Forces and potentials from energy bounds for ¹Σ⁺, ³Σ⁺ and ³Π in BH₂⁵⁺ (line, R = 1 bohr)

Two electrons move in the continuum around fixed nuclei: B, H(1) and H(2) lie on a line in that order, with spacing R, where R = 1. In atomic units Ĥ = h₁ + h₂ + 1/r₁₂, with h = −∇²/2 − 5/r_B − 1/r_H(1) − 1/r_H(2). Energies omit the nuclear repulsion, 1/1 + 5/1 + 5/2 = 8.5. The point group is C∞v, of whose rotations about the z axis only multiples of 45° are used to sort the states. In each of the sectors ¹Σ⁺ (totally symmetric), ³Σ⁺ and ³Π (transforming like x), the levels are E₀ ≤ E₁ ≤ …, with each multiplet counted once. What does an enclosure of E₀ prove about the exact state?

Bounds are rounded outwards (lower ones and ρ down, upper ones up), and the factor 2λ + 2c − s is rounded up. Relative widths come from the printed numbers.

Certified lower bounds on the levels of h include −14.009 (1σ), −5.436 (2σ), −4.445 (1π), −4.124 (3σ), −3.296 (4σ), −2.620 (2π) and −2.180 (3π). Their sums bound the levels of Ĥ, as the repulsion is positive. Bazley's projection, 1/r₁₂ ≥ (Q r₁₂ Q)⁻¹ with Q spanned by the pairs of 44 orbitals, restores part of it:

sector | some low configurations without repulsion | Bazley's E₀ ≥ | Bazley's E₁ ≥
¹Σ⁺ | (1σ)² −28.018, 1σ 2σ −19.445, 1σ 3σ −18.133 | −25.259 | −18.339
³Σ⁺ | 1σ 2σ −19.445, 1σ 3σ −18.133, 1σ 4σ −17.305 | −18.450 | −17.145
³Π | 1σ 1π −18.454, 1σ 2π −16.629, 1σ 3π −16.189 | −17.362 | −16.004

A normalized ψ of K correlated Gaussians has λ = ⟨Ĥ⟩ and r = (Ĥ − λ)ψ. Even with half its kinetic energy, h is certified to stay above −29. So with T the electrons' kinetic energy and any s > 0, Ĥ + c ≥ (T + s)/2 for c = 58 + s/2. Given ρ ≤ E₁ and μ ≥ ⟨r|(Ĥ + c)⁻¹|r⟩, the weighted Temple inequality bounds λ − E₀ by ε = μ(ρ + c)/(ρ − λ). Where Bazley's bound on E₀ is closer, ε is the distance to that. The part χ of ψ orthogonal to the exact state lies above ρ and has ⟨χ|Ĥ − E₀|χ⟩ ≤ ε, so ‖χ‖² ≤ b = ε/(ρ − λ) and ⟨χ|T|χ⟩ ≤ τ = 2ε + (2λ + 2c − s)b. By hydrogen's inequality ⟨χ|1/r|χ⟩ ≤ ‖χ‖‖∇χ‖, its 1/r₁₂ is at most √(bτ), and its Σ1/r over both electrons twice that. For an operator A ≥ 0, √⟨A⟩ obeys the triangle inequality, so the exact mean lies between the two values (√⟨ψ|A|ψ⟩ ± √⟨χ|A|χ⟩)², once the larger is divided by 1 − b. Each step is rounded outwards, with μ covering the rounding of λ, and each ± has one more unit in its last digit for the rounding of the root before it.

¹Σ⁺ has ρ = −18.339, s = 20 and c = 68. Some smaller bases give:

K | λ | μ | ε | b | τ | √(T in ψ) ± √τ | exact T
16 | −25.0459 | 0.00558 | 0.0414 | 0.00618 | 0.491 | 4.689 ± 0.702 | [15, 30]
32 | −25.04812 | 0.000525 | 0.00389 | 0.000580 | 0.0461 | 4.689 ± 0.216 | [20.0, 24.1]
64 | −25.048305 | 2.52×10⁻⁵ | 0.000187 | 2.79×10⁻⁵ | 0.00222 | 4.6887 ± 0.0473 | [21.54, 22.44]

At K = 128 (15 s), λ = −25.0483149 and μ = 2.09×10⁻⁶. Rounding up, ε = 0.0000155, b = 0.0000155/6.7093149 = 2.32×10⁻⁶, τ = 2·0.0000155 + 65.91·2.32×10⁻⁶ = 0.000184 and √(bτ) = 2.07×10⁻⁵.

A | mean in ψ | its root ± √(bound in χ) | exact mean | relative width
T | 21.98403 | 4.6887 ± 0.0137 | [21.85, 22.12] | 1.2%
1/r₁₂ | 2.809095 | 1.67604 ± 0.00456 | [2.793, 2.825] | 1.1%
Σ1/r_B | 9.360667 | 3.05952 ± 0.00645 | [9.321, 9.401] | 0.85%
Σ1/r_H(1) | 2.030816 | 1.42507 ± 0.00645 | [2.012, 2.050] | 1.9%
Σ1/r_H(2) | 1.007283 | 1.00363 ± 0.00645 | [0.994, 1.021] | 2.7%

³Σ⁺ has ρ = −17.145, s = 20 and c = 68. Some smaller bases give:

K | λ | μ | ε | b | τ | √(T in ψ) ± √τ | exact T
32 | −18.435 | 0.00556 | 0.015 | 0.0117 | 0.956 | 3.898 ± 0.979 | [8, 25]
64 | −18.4377 | 0.000517 | 0.0123 | 0.00952 | 0.778 | 3.898 ± 0.884 | [9, 24]
128 | −18.43793 | 4.15×10⁻⁵ | 0.00164 | 0.00127 | 0.104 | 3.898 ± 0.324 | [12.7, 17.9]

At K = 256 (52 s), λ = −18.437950 and μ = 8.34×10⁻⁶. Rounding up, ε = 0.000329, b = 0.000329/1.292950 = 0.000255, τ = 2·0.000329 + 79.13·0.000255 = 0.0209 and √(bτ) = 0.00231.

A | mean in ψ | its root ± √(bound in χ) | exact mean | relative width
T | 15.1975 | 3.898 ± 0.146 | [14.0, 16.4] | 16%
1/r₁₂ | 0.94920 | 0.9743 ± 0.0482 | [0.85, 1.05] | 21%
Σ1/r_B | 6.07690 | 2.4651 ± 0.0681 | [5.74, 6.42] | 11%
Σ1/r_H(1) | 2.76864 | 1.6639 ± 0.0681 | [2.54, 3.01] | 17%
Σ1/r_H(2) | 1.43154 | 1.1965 ± 0.0681 | [1.27, 1.60] | 23%

³Π has ρ = −16.004, s = 20 and c = 68 (its Gaussians also reach ³Φ, which Bazley's bound puts above −15.179). Some smaller bases give:

K | λ | μ | ε | b | τ | √(T in ψ) ± √τ | exact T
32 | −17.3485 | 0.00123 | 0.0135 | 0.0101 | 0.849 | 3.864 ± 0.923 | [8, 24]
64 | −17.34907 | 0.000179 | 0.00692 | 0.00515 | 0.433 | 3.864 ± 0.660 | [10, 21]
128 | −17.34913 | 4.92×10⁻⁵ | 0.00191 | 0.00142 | 0.120 | 3.864 ± 0.348 | [12.3, 17.8]

At K = 256 (82 s), λ = −17.349153 and μ = 1.36×10⁻⁵. Rounding up, ε = 0.000526, b = 0.000526/1.345153 = 0.000392, τ = 2·0.000526 + 81.31·0.000392 = 0.0330 and √(bτ) = 0.00360.

A | mean in ψ | its root ± √(bound in χ) | exact mean | relative width
T | 14.9337 | 3.864 ± 0.183 | [13.5, 16.4] | 19%
1/r₁₂ | 1.03241 | 1.0161 ± 0.0601 | [0.91, 1.16] | 24%
Σ1/r_B | 6.08952 | 2.4677 ± 0.0850 | [5.67, 6.52] | 14%
Σ1/r_H(1) | 1.85403 | 1.3616 ± 0.0850 | [1.62, 2.10] | 26%
Σ1/r_H(2) | 1.01366 | 1.0068 ± 0.0850 | [0.84, 1.20] | 36%

The total energy E is E₀ ∈ [λ − ε, λ] plus the centres' own 8.5. The virial theorem gives the force on a uniform stretch, −R dE/dR = E + ⟨T⟩:

state | E | E + ⟨T⟩ | dE/dR | the frame tends to
¹Σ⁺ | [−16.5484, −16.5483] | [5.3016, 5.5717] | [−5.58, −5.30] | expand
³Σ⁺ | [−9.9383, −9.9379] | [4.0617, 6.4621] | [−6.5, −4.0] | expand
³Π | [−8.8497, −8.8491] | [4.6503, 7.5509] | [−7.6, −4.6] | expand

The exact means are ordered (with overlapping ones in braces) as follows.
T: {³Π, ³Σ⁺} < ¹Σ⁺
1/r₁₂: {³Σ⁺, ³Π} < ¹Σ⁺
Σ1/r_B: {³Π, ³Σ⁺} < ¹Σ⁺
Σ1/r_H(1): {³Π, ¹Σ⁺} < ³Σ⁺
Σ1/r_H(2): {³Π, ¹Σ⁺} < ³Σ⁺